# A lower bound from sets of anticommuting Pauli strings: the out-of-plane π electrons of the nitronium ion with its O1–N–O3 angle at 85°

The nitronium ion (NO₂⁺, SMILES O=[N+]=O, with its heavy atoms numbered from the left), with its O1–N–O3 angle set to 85°. Bond lengths in Å: O1–N, N–O3 1.09. We keep 4 electrons in 3 atom-centred combinations of RHF/cc-pVDZ orbitals, and freeze the other 18. They are 1 = p(O1), 2 = p(N), 3 = p(O3). Only the Coulomb integrals (pp|qq) are kept, and the mean field of the others is included in h.

H = Σ h_pq E_pq + ½ Σ (pq|rs) (E_pq E_rs − δ_qr E_ps), where E_pq = a†_p↑ a_q↑ + a†_p↓ a_q↓. It is defined by these rounded integrals, in units of 10 millihartree, with h_pq = h_qp and (pq|rs) = (qp|rs) = (rs|pq). Any others are zero.
h11 = −239, h22 = −238, h33 = −239, h12 = −20, h13 = −4, h23 = −20
(11|11) = 85, (11|22) = 43, (11|33) = 33, (22|22) = 81, (22|33) = 43, (33|33) = 85

Proved bounds are rounded outwards, and the gaps between them come from the printed numbers. Means, estimates and other approximate numbers below are rounded one at a time, so a list of them can miss its exact total in the last digit, and one that shows as zero may just be small. The bounds and gains that are used to compare choices come from unrounded coefficients, so a proof with rounded ones can differ from them. Choices that are combined are tuned again together, so their gains do not simply add.

The aim is to bound the lowest energy E with two up and two down electrons from below, mainly by using which terms of H anticommute.

## Pauli strings

Give each spin orbital a qubit, and write a string as its 3 up qubits, a dot and its 3 down qubits. The Jordan–Wigner mapping turns an occupation into (1 − Z)/2, and a hop a†_p a_q + a†_q a_p into (XZ…ZX + YZ…ZY)/2, running from p to q. With fixed numbers of up and down electrons, exchanging X and Y in a half that has an even number of each, as all of ours do, leaves a string's mean unchanged, and so does exchanging the two halves, in a ground state that is even or odd under reversing all spins. So we may add up the coefficients of such equivalent strings, and later use whichever of them is convenient. Then E is the mean, in that ground state, of
−534.25 + 120.5 ZII·III + 111.5 IZI·III + 120.5 IIZ·III + 21.5 ZZI·III + 16.5 ZIZ·III + 21.25 ZII·ZII + 21.5 ZII·IZI + 16.5 ZII·IIZ + 21.5 IZZ·III + 20.25 IZI·IZI + 21.5 IZI·IIZ + 21.25 IIZ·IIZ − 40 XXI·III − 8 XZX·III − 40 IXX·III

Each string P has P² = 1, so 1 ± P = (1 ± P)²/2 is a square. Bounding every string by itself gives E ≥ −534.25 − 622.25 = −1156.5.

## A trial state

H is small enough to diagonalize numerically, so we use the ground state and its energy to choose a short trial state, allowing up to nine configurations and 36 determinants in all. For an upper bound, mix these configurations, where |2↑↓⟩ means a†_1↑ a†_1↓ a†_2↑ a†_3↓ acting on the vacuum, and so on:
φ1 = |2↑↓⟩ − |2↓↑⟩ + |↑↓2⟩ − |↓↑2⟩
φ2 = |202⟩
φ3 = |↑2↓⟩ − |↓2↑⟩
φ4 = |220⟩ + |022⟩
The determinant |2↑↓⟩ has the energy −2·239 − 238 − 239 + 85 + 2·43 + 2·33 + 43 = −675. By the Slater–Condon rules, the lower triangle of ⟨φi|H + 675|φj⟩ is
φ1: 16
φ2: −80, 21
φ3: 80, 0, 14
φ4: −80, 0, −16, 118
Take ψ = 8 φ1 + 10 φ2 − 6 φ3 + 3 φ4. Then ⟨ψ|H + 675|ψ⟩ = −19054 and ⟨ψ|ψ⟩ = 446, so E ≤ −675 − 19054/446 ≤ −717.72.

## Using the numbers of electrons

A term c P wastes |c| + c ⟨P⟩, which we work out, like the later slacks and sums of squares, from unrounded means. In ψ, the strings with only Z waste about 401.7, and the others waste 37.1. But the numbers of electrons are fixed, so
M↑ = 1 + ZII·III + IZI·III + IIZ·III
is zero. So we can add ½ (M B + B M) for any B, which is the product M B without the pairs of strings that anticommute. Each string in B adds its coefficient to all its products with a single Z, so it can reduce several of them at once. We can also subtract a product (1 ± P)(1 ± P′) of commuting strings, which is a square, and wastes little if one factor nearly vanishes in ψ. We let B have a constant, each single Z and each hop with a nonzero (pq|rr), and allow every product in which P and P′ are single Z, or are ZZ that share a Z. We expect good multiples to cancel the strings whose signs are wrong for ψ, and to leave large ones with the right sign, as the next step will need those. To find the multiples, we don't use ψ, but look ahead, and tune them for a high bound together with sets of anticommuting strings of any size, with a small penalty on the products. We keep those multiples throughout, though others may suit single strings or pairs better. With multiples that were tuned numerically, together with anticommuting sets, adding
M↑ (−82 − 6.5 ZII·III − 15 IZI·III − 6.5 IIZ·III − 10.5 III·ZII − 11 III·IZI − 10.5 III·IIZ)
and subtracting
10.75(1 + ZII·III)(1 + III·ZII) + 10.75(1 + IIZ·III)(1 + III·IIZ)
leaves the constant −665.75 and these strings.

| string | coefficient | mean in ψ |
| --- | --- | --- |
| IZI·III | 3.5 | 0.02 |
| ZIZ·III | 3.5 | 0.02 |
| ZII·IIZ | −4.5 | 0.35 |
| IZI·IZI | 9.25 | −0.15 |
| XXI·III | −40 | 0.68 |
| XZX·III | −8 | −0.45 |
| IXX·III | −40 | 0.68 |

The products waste about 1.7. Now the strings with only Z waste about 18.0 and the others 37.1, and bounding each by itself gives E ≥ −665.75 − 108.75 = −774.5.

## Pairs of anticommuting strings

Two strings anticommute when the number of places at which they have different letters, neither of them I, is odd. If all the strings in A = Σ c P anticommute with each other, their cross terms cancel and A² = Σ c². So for any r ≥ √(Σ c²), r + A ≥ (r + A)²/2r ≥ 0, and the whole set costs r in place of Σ |c|. We take r to be that root, rounded up. A small term x that joins a large term z then adds only about x²/2z. So we expect a string whose mean is small to do best with a partner that is large and already has the right sign. A large string can be divided among several sets, and it is best divided in proportion to the sizes of its partners.

Searching numerically through the twelve inequivalent pairs for the best bound, and then dropping any that add little, gives these.

| set | r | slack in ψ |
| --- | --- | --- |
| 9.25 IZI·IZI − 8.8 XXI·III | 12.77 | 5.40 |
| −4.5 ZII·IIZ − 8 XZX·III | 9.18 | 11.21 |
| 3.5 IZI·III − 3.7 IYY·III | 5.1 | 2.66 |
| 3.5 ZIZ·III − 3.7 IYY·III | 5.1 | 2.66 |
| −31.2 XXI·III − 32.6 IYY·III | 45.13 | 1.64 |

Hence E ≥ −665.75 − 12.77 − 9.18 − 5.1 − 5.1 − 45.13 = −743.03.

## Larger sets

The same square shows that the means of anticommuting strings obey the uncertainty relation Σ ⟨P⟩² ≤ 1. The bound above, with its best shares, would be reached if each string had the mean −c/r of its set, or ±1 outside any set. A larger set can help only if those means break the relation. Repeat the numerical search, with sets of any size. Its result includes four larger sets. The table has the three with the largest r, and for comparison two random sets, cut to their three largest strings. The last column is what each would add alone to the pairs' bound (computed, not proved).

| source | strings | means that reach the bound | their sum of squares | the same sum in ψ | gain |
| --- | --- | --- | --- | --- | --- |
| the search | IZI·IZI, XXI·III, IYY·III | −0.72, 0.69, 0.72 | 1.52 | 0.95 | 5.6 |
| the search | IZI·III, XXI·III, IYY·III | −0.69, 0.69, 0.72 | 1.48 | 0.93 | 2.2 |
| the search | ZIZ·III, XXI·III, IYY·III | −0.69, 0.69, 0.72 | 1.48 | 0.93 | 2.2 |
| random | ZII·IIZ, XXI·III, XZX·III | 0.49, 0.69, 0.87 | 1.48 | 0.78 | 2.3 |
| random | ZII·IIZ, III·XZX, III·IXX | 0.49, 0.87, 0.72 | 1.52 | 0.78 | 2.5 |

In full, that search gives these sets.

| set | r | slack in ψ |
| --- | --- | --- |
| 3.5 IZI·III − 8.6 XXI·III − 7.1 IYY·III | 11.69 | 1.07 |
| 3.5 ZIZ·III − 8.6 XXI·III − 7.1 IYY·III | 11.69 | 1.07 |
| 9.25 IZI·IZI − 22.8 XXI·III − 18.8 IYY·III | 30.97 | 1.25 |
| −4.5 ZII·IIZ − 8 III·XZX − 7 III·IXX | 11.55 | 8.81 |

Hence E ≥ −665.75 − 11.69 − 11.69 − 30.97 − 11.55 = −731.65.

## Result

So −731.65 ≤ E ≤ −717.72 is proved for this Hamiltonian. The window is 13.93 wide (about 139 millihartree). Diagonalizing in floating point gives E ≈ −717.77, which isn't part of the proof.

# The same method for the out-of-plane π electrons of the nitronium ion with its O1–N–O3 angle at 105°

The nitronium ion (NO₂⁺, SMILES O=[N+]=O, with its heavy atoms numbered from the left), with its O1–N–O3 angle set to 105°. Bond lengths in Å: O1–N, N–O3 1.09. We keep 4 electrons in 3 atom-centred combinations of RHF/cc-pVDZ orbitals, and freeze the other 18. They are 1 = p(O1), 2 = p(N), 3 = p(O3). Only the Coulomb integrals (pp|qq) are kept, and the mean field of the others is included in h.

H = Σ h_pq E_pq + ½ Σ (pq|rs) (E_pq E_rs − δ_qr E_ps), where E_pq = a†_p↑ a_q↑ + a†_p↓ a_q↓. It is defined by these rounded integrals, in units of 10 millihartree, with h_pq = h_qp and (pq|rs) = (qp|rs) = (rs|pq). Any others are zero.
h11 = −232, h22 = −238, h33 = −232, h12 = −21, h23 = −21
(11|11) = 85, (11|22) = 43, (11|33) = 29, (22|22) = 82, (22|33) = 43, (33|33) = 85

The aim is to bound the lowest energy E with two up and two down electrons from below, mainly by using which terms of H anticommute.

## Pauli strings

Give each spin orbital a qubit, and write a string as its 3 up qubits, a dot and its 3 down qubits. With fixed numbers of up and down electrons, exchanging X and Y in a half that has an even number of each, as all of ours do, leaves a string's mean unchanged, and so does exchanging the two halves, in a ground state that is even or odd under reversing all spins. So we may add up the coefficients of such equivalent strings, and later use whichever of them is convenient. Then E is the mean, in that ground state, of
−524 + 117.5 ZII·III + 111 IZI·III + 117.5 IIZ·III + 21.5 ZZI·III + 14.5 ZIZ·III + 21.25 ZII·ZII + 21.5 ZII·IZI + 14.5 ZII·IIZ + 21.5 IZZ·III + 20.5 IZI·IZI + 21.5 IZI·IIZ + 21.25 IIZ·IIZ − 42 XXI·III − 42 IXX·III

Bounding every string by itself gives E ≥ −524 − 608 = −1132.

## A trial state

H is small enough to diagonalize numerically, so we use the ground state and its energy to choose a short trial state, allowing up to nine configurations and 36 determinants in all. For an upper bound, mix these configurations, where |2↑↓⟩ means a†_1↑ a†_1↓ a†_2↑ a†_3↓ acting on the vacuum, and so on:
φ1 = |2↑↓⟩ − |2↓↑⟩ + |↑↓2⟩ − |↓↑2⟩
φ2 = |202⟩
φ3 = |↑2↓⟩ − |↓2↑⟩
φ4 = |220⟩ + |022⟩
The determinant |2↑↓⟩ has the energy −2·232 − 238 − 232 + 85 + 2·43 + 2·29 + 43 = −662. By the Slater–Condon rules, the lower triangle of ⟨φi|H + 662|φj⟩ is
φ1: 0
φ2: −84, 20
φ3: 84, 0, 10
φ4: −84, 0, 0, 122
Take ψ = 8 φ1 + 10 φ2 − 6 φ3 + 3 φ4. Then ⟨ψ|H + 662|ψ⟩ = −22078 and ⟨ψ|ψ⟩ = 446, so E ≤ −662 − 22078/446 ≤ −711.50.

## Using the numbers of electrons

A term c P wastes |c| + c ⟨P⟩, which we work out, like the later slacks and sums of squares, from unrounded means. In ψ, the strings with only Z waste about 393.8, and the others waste 26.7. But the numbers of electrons are fixed, so
M↑ = 1 + ZII·III + IZI·III + IIZ·III
is zero. So we can add ½ (M B + B M) for any B, which is the product M B without the pairs of strings that anticommute. With multiples that were tuned numerically, together with anticommuting sets, adding
M↑ (−76.75 − 5.5 ZII·III − 16 IZI·III − 5.5 IIZ·III − 7.25 III·ZII − 14.25 III·IZI − 7.25 III·IIZ)
and subtracting
14(1 + ZII·III)(1 + III·ZII) + 14(1 + IIZ·III)(1 + III·IIZ)
leaves the constant −655.75 and these strings.

| string | coefficient | mean in ψ |
| --- | --- | --- |
| IZI·III | 4 | 0.02 |
| ZIZ·III | 3.5 | 0.02 |
| IZI·IZI | 6.25 | −0.15 |
| XXI·III | −42 | 0.68 |
| IXX·III | −42 | 0.68 |

The products waste about 2.3. Now the strings with only Z waste about 13.0 and the others 26.7, and bounding each by itself gives E ≥ −655.75 − 97.75 = −753.5.

## Pairs of anticommuting strings

Searching numerically through the seven inequivalent pairs for the best bound, and then dropping any that add little, gives these.

| set | r | slack in ψ |
| --- | --- | --- |
| 6.25 IZI·IZI − 6.4 XXI·III | 8.95 | 3.66 |
| 4 IZI·III − 3.9 IYY·III | 5.59 | 3.02 |
| 3.5 ZIZ·III − 3.4 IYY·III | 4.88 | 2.64 |
| −35.6 XXI·III − 34.7 IYY·III | 49.72 | 1.80 |

Hence E ≥ −655.75 − 8.95 − 5.59 − 4.88 − 49.72 = −724.89.

## Larger sets

Repeat the numerical search, with sets of any size. Its result includes three larger sets. The table has those. The last column is what each would add alone to the pairs' bound (computed, not proved).

| source | strings | means that reach the bound | their sum of squares | the same sum in ψ | gain |
| --- | --- | --- | --- | --- | --- |
| the search | IZI·IZI, XXI·III, IYY·III | −0.70, 0.72, 0.70 | 1.49 | 0.95 | 3.9 |
| the search | IZI·III, XXI·III, IYY·III | −0.72, 0.72, 0.70 | 1.51 | 0.93 | 2.7 |
| the search | ZIZ·III, XXI·III, IYY·III | −0.72, 0.72, 0.70 | 1.51 | 0.93 | 2.3 |

In full, that search gives these sets.

| set | r | slack in ψ |
| --- | --- | --- |
| 4 IZI·III − 12.2 XXI·III − 12.2 IYY·III | 17.72 | 1.18 |
| 3.5 ZIZ·III − 10.7 XXI·III − 10.7 IYY·III | 15.54 | 1.03 |
| 6.25 IZI·IZI − 19.1 XXI·III − 19.1 IYY·III | 27.73 | 0.77 |

Hence E ≥ −655.75 − 17.72 − 15.54 − 27.73 = −716.74.

## Result

So −716.74 ≤ E ≤ −711.50 is proved for this Hamiltonian. The window is 5.24 wide (about 52 millihartree). Diagonalizing in floating point gives E ≈ −711.53, which isn't part of the proof.

# The same method for 4 electrons in 3 orbitals of the nitronium ion with its O1–N–O3 angle at 165°

The nitronium ion (NO₂⁺, SMILES O=[N+]=O, with its heavy atoms numbered from the left), with its O1–N–O3 angle set to 165°. Bond lengths in Å: O1–N, N–O3 1.09. We keep 4 electrons in 3 atom-centred combinations of RHF/cc-pVDZ orbitals, and freeze the other 18. They are 1 = p(O1), 2 = p(N), 3 = p(O3). Only the Coulomb integrals (pp|qq) are kept, and the mean field of the others is included in h.

H = Σ h_pq E_pq + ½ Σ (pq|rs) (E_pq E_rs − δ_qr E_ps), where E_pq = a†_p↑ a_q↑ + a†_p↓ a_q↓. It is defined by these rounded integrals, in units of 10 millihartree, with h_pq = h_qp and (pq|rs) = (qp|rs) = (rs|pq). Any others are zero.
h11 = −225, h22 = −240, h33 = −225, h12 = −21, h13 = 5, h23 = −21
(11|11) = 85, (11|22) = 43, (11|33) = 24, (22|22) = 82, (22|33) = 43, (33|33) = 85

The aim is to bound the lowest energy E with two up and two down electrons from below, mainly by using which terms of H anticommute.

## Pauli strings

Give each spin orbital a qubit, and write a string as its 3 up qubits, a dot and its 3 down qubits. With fixed numbers of up and down electrons, exchanging X and Y in a half that has an even number of each, as all of ours do, leaves a string's mean unchanged, and so does exchanging the two halves, in a ground state that is even or odd under reversing all spins. So we may add up the coefficients of such equivalent strings, and later use whichever of them is convenient. Then E is the mean, in that ground state, of
−517 + 115.5 ZII·III + 113 IZI·III + 115.5 IIZ·III + 21.5 ZZI·III + 12 ZIZ·III + 21.25 ZII·ZII + 21.5 ZII·IZI + 12 ZII·IIZ + 21.5 IZZ·III + 20.5 IZI·IZI + 21.5 IZI·IIZ + 21.25 IIZ·IIZ − 42 XXI·III + 10 XZX·III − 42 IXX·III

Bounding every string by itself gives E ≥ −517 − 611 = −1128.

## A trial state

H is small enough to diagonalize numerically, so we use the ground state and its energy to choose a short trial state, allowing up to nine configurations and 36 determinants in all. For an upper bound, mix these configurations, where |2↑↓⟩ means a†_1↑ a†_1↓ a†_2↑ a†_3↓ acting on the vacuum, and so on:
φ1 = |2↑↓⟩ − |2↓↑⟩ + |↑↓2⟩ − |↓↑2⟩
φ2 = |202⟩
φ3 = |↑2↓⟩ − |↓2↑⟩
φ4 = |220⟩ + |022⟩
The determinant |2↑↓⟩ has the energy −2·225 − 240 − 225 + 85 + 2·43 + 2·24 + 43 = −653. By the Slater–Condon rules, the lower triangle of ⟨φi|H + 653|φj⟩ is
φ1: −20
φ2: −84, 19
φ3: 84, 0, 2
φ4: −84, 0, 20, 124
Take ψ = 18 φ1 + 20 φ2 − 15 φ3 + 8 φ4. Then ⟨ψ|H + 653|ψ⟩ = −125326 and ⟨ψ|ψ⟩ = 2274, so E ≤ −653 − 125326/2274 ≤ −708.11.

## Using the numbers of electrons

A term c P wastes |c| + c ⟨P⟩, which we work out, like the later slacks and sums of squares, from unrounded means. In ψ, the strings with only Z waste about 388.0, and the others waste 31.9. But the numbers of electrons are fixed, so
M↑ = 1 + ZII·III + IZI·III + IIZ·III
is zero. So we can add ½ (M B + B M) for any B, which is the product M B without the pairs of strings that anticommute. With multiples that were tuned numerically, together with anticommuting sets, adding
M↑ (−77.75 − 4 ZII·III − 17.5 IZI·III − 4 IIZ·III − 9 III·ZII − 12.5 III·IZI − 9 III·IIZ)
and subtracting
12.25(1 + ZII·III)(1 + III·ZII) + 12.25(1 + IIZ·III)(1 + III·IIZ)
leaves the constant −644.75 and these strings.

| string | coefficient | mean in ψ |
| --- | --- | --- |
| ZII·III | 0.25 | −0.46 |
| IZI·III | 5.25 | −0.08 |
| IIZ·III | 0.25 | −0.46 |
| ZIZ·III | 4 | −0.08 |
| ZII·IIZ | −6 | 0.32 |
| IZI·IZI | 8 | −0.14 |
| XXI·III | −42 | 0.68 |
| XZX·III | 10 | −0.50 |
| IXX·III | −42 | 0.68 |

The products waste about 2.8. Now the strings with only Z waste about 19.8 and the others 31.9, and bounding each by itself gives E ≥ −644.75 − 117.75 = −762.5.

## Pairs of anticommuting strings

Searching numerically through the 16 inequivalent pairs for the best bound, and then dropping any that add little, gives these.

| set | r | slack in ψ |
| --- | --- | --- |
| 8 IZI·IZI − 7.6 XXI·III | 11.04 | 4.75 |
| −9.5 XXI·III + 10 XZX·III | 13.8 | 2.37 |
| 5.25 IZI·III − 5.5 IYY·III | 7.61 | 3.45 |
| 4 ZIZ·III − 4.2 IYY·III | 5.8 | 2.63 |
| −24.9 XXI·III − 26 IYY·III | 36.01 | 1.36 |
| −6 ZII·IIZ − 6.3 III·IXX | 8.7 | 2.51 |

That leaves, outside any set,
0.25 ZII·III + 0.25 IIZ·III
whose sizes add up to 0.5, with a slack of about 0.27 in ψ.
Hence E ≥ −644.75 − 11.04 − 13.8 − 7.61 − 5.8 − 36.01 − 8.7 − 0.5 = −728.21.

## Larger sets

Repeat the numerical search, with sets of any size. Its result includes five larger sets. The table has the three with the largest r, and for comparison four random sets, cut to their three largest strings. The last column is what each would add alone to the pairs' bound (computed, not proved).

| source | strings | means that reach the bound | their sum of squares | the same sum in ψ | gain |
| --- | --- | --- | --- | --- | --- |
| the search | IZI·IZI, XXI·III, IYY·III | −0.72, 0.69, 0.72 | 1.52 | 0.95 | 4.8 |
| the search | IZI·III, XXI·III, IYY·III | −0.69, 0.69, 0.72 | 1.48 | 0.93 | 3.2 |
| the search | ZIZ·III, XXI·III, IYY·III | −0.69, 0.69, 0.72 | 1.48 | 0.93 | 2.5 |
| random | ZII·III, XXI·III, XZX·III | −1.00, 0.69, −0.72 | 2.00 | 0.92 | 0.2 |
| random | IIZ·III, XZX·III, IXX·III | −1.00, −0.72, 0.72 | 2.05 | 0.92 | 0.3 |
| random | ZII·IIZ, XXI·III, XZX·III | 0.69, 0.69, −0.72 | 1.48 | 0.81 | 2.8 |
| random | ZII·IIZ, III·XZX, III·IXX | 0.69, −0.72, 0.72 | 1.52 | 0.81 | 2.6 |

In full, that search gives these sets.

| set | r | slack in ψ |
| --- | --- | --- |
| −3 ZII·IIZ − 5.3 XXI·III + 5 XZX·III | 7.88 | 0.84 |
| 5.25 IZI·III − 11.2 XXI·III − 11.2 IYY·III | 16.69 | 1.03 |
| 4 ZIZ·III − 8.5 XXI·III − 8.5 IYY·III | 12.67 | 0.78 |
| 8 IZI·IZI − 17 XXI·III − 17 IYY·III | 25.34 | 1.08 |
| −3 ZII·IIZ + 5 III·XZX − 5.3 III·IXX | 7.88 | 0.84 |

That leaves, outside any set,
0.25 ZII·III + 0.25 IIZ·III
whose sizes add up to 0.5, with a slack of about 0.27 in ψ.
Hence E ≥ −644.75 − 7.88 − 16.69 − 12.67 − 25.34 − 7.88 − 0.5 = −715.71.

## Result

So −715.71 ≤ E ≤ −708.11 is proved for this Hamiltonian. The window is 7.60 wide (about 76 millihartree). Diagonalizing in floating point gives E ≈ −708.13, which isn't part of the proof.